Bose–Bose mixture on the square–octagon lattice at filling 3/4 + 1/4

Each site of the infinite square–octagon lattice (the 4.8.8 tiling, whose squares are joined by link bonds) holds any number of bosons a and b, with n = n_a + n_b. A site has 2 square bonds and 1 link bond.
H = −Σ_square K_ij − ¼ Σ_link K_ij + Σ u_i, with K_ij = a_i†a_j + ½b_i†b_j + h.c. and u = 2n_a(n_a − 1) + 2n_b(n_b − 1) + 3n_a n_b.
Bound e, the lowest energy per site at mean density ⟨n_a⟩ = 3/4 and ⟨n_b⟩ = 1/4.

Bounds and percentage ranges are rounded outwards (lower ends down, upper ends up). Gaps and other percentages come from the printed numbers.

Anderson's bound writes H as a sum of overlapping cluster Hamiltonians h, each at least its lowest level. A chemical potential handles the density: replacing u by v = u + 0.37n_a − 0.37n_b shifts e by 0.185. Each h conserves N = Σ n, so small N can be diagonalized (levels at or near the minimum are rounded down, to certified floors). For the tail of large N, h is bounded by a sum of one-site floors, since K_ij ≤ κ_i + κ_j with κ = n_a + ½n_b, and minimizing over the composition gives u ≥ (7/4)n² − 2n. Of the coefficients of n_a and n_b, the lower is used for n.
A square bond has h = −K₁₂ + (4/9)(v₁ + v₂). On |a, b⟩, |ab, 0⟩ (symmetrized) it is [0, −3/2; −3/2, 4/3]. For N = 0…3 the lowest levels, with their (N_a, N_b), are 0, −0.836 (1, 0), −0.9749 (1, 1), −0.436 (2, 1). For whole n the floor is (7/9)n² − (388/225)n ≥ 0.7n − 391/225 on each end, so h ≥ 0.7N − 782/225, which is at least −0.6756 from N = 4 on.
A link bond has 1/4 times the h of a square bond.
So e ≥ −0.185 − 0.9749 + 1/2 × (−0.2438) ≥ −1.282.

For the star of bonds around a site, let h be 0.61u − 0.31n_a − 0.64n_b at the centre, plus the mean of 0.38u + 0.04n_a − 0.3n_b − K over its 2 square neighbours, plus 0.01u + 0.08n_a + 0.02n_b − 0.125K for its link neighbour. For N = 0…7 the lowest levels, with their (N_a, N_b), are 0, −0.881 (1, 0), −1.271 (2, 0), −1.4227 (2, 1), −1.423 (2, 2), −1.395 (3, 2), −1.33 (3, 3), −1.23 (3, 4), and none is below −1.098 from there to N = 14. For whole n the floor is 1.0675n² − 2.655n ≥ 0.3n − 1.8875 on the centre, 0.3325n² − 0.86n ≥ 0.3n − 0.99 on each of 2 tips and 0.0175n² − 0.065n ≥ 0.3n − 1.9 on one tip, so h ≥ 0.3N − 5.7675, which is at least −1.2675 from N = 15 on. The stars add up to H with u replaced by u − 0.19n_a − 0.92n_b, so e ≥ 0.3725 − 1.423 ≥ −1.051.

Trial states bound e from above. The best Gutzwiller product of one-site states that was found has probabilities P(0), P(1), … ≈ 0.207, 0.600, 0.180, 0.013, <0.001, … with |⟨a⟩| = 0.79 and |⟨b⟩| = 0.44. From its unrounded amplitudes, on-site energy 0.792 and hopping −1.611 give e ≤ −0.819. Products of clusters of 2 sites, holding 1/2 of the square bonds, give −0.856. Those of 3 sites, holding 1/2 of the square bonds and 1/3 of the link bonds, give −0.859.

In the table, a cluster's bonds first have equal weights within a class, each with its share of its ends. Then each u, n_a, n_b and bond gets its own weight. The chemical potential is optimized for every entry. Sectors up to the listed N (lower for a row's smaller clusters) are certified one by one, on symmetric states, which hold the lowest level by Perron–Frobenius. An asterisk means that the tail's floor is reached, so a higher N could do better. Gaps from the reweighted bounds to −0.859 are relative to T = 1.62, the size of the hopping energy in the cluster product.
clusters | sites | N ≤ | states in the largest sector | e ≥ (equal) | e ≥ (reweighted) | gap | seconds
bonds | 2, 2 | 18 | 50 | −1.280 | −1.280 | 26% | 1
pairs of adjacent bonds of one class + link bonds | 3, 2 | 7 | 78 | −1.147 | −1.134 | 17% | 0.2
stars | 4 | 17 | 18525 | −1.065 | −1.050* | 12% | 59
4-rings + link bonds | 4, 2 | 8 | 177 | −1.082 | −1.079 | 14% | 0.3

For the stars, leaving the weights of n or of u unoptimized gives −1.056 or −1.065. With all weights free, also making equivalent sites agree on every P(n) up to n = 4 gives −1.049. Thus −1.049 ≤ e ≤ −0.859, and the Gutzwiller bound is too high by 2.4% to 15% of T.

With the hopping scaled by s, using reweighted 4-rings + link bonds:
s | e ≥ | Gutzwiller e ≤
1/4 | −0.079 | 0.000
1/2 | −0.316 | −0.118
3/4 | −0.670 | −0.435
5/4 | −1.516 | −1.234
3/2 | −1.968 | −1.668
2 | −2.894 | −2.569
As e is concave in s, the true hopping energy at s = 1 is at least (−2.894 + 0.859)/1 = −2.035 and at most (−0.859 + 0.316)/0.5 = −1.086.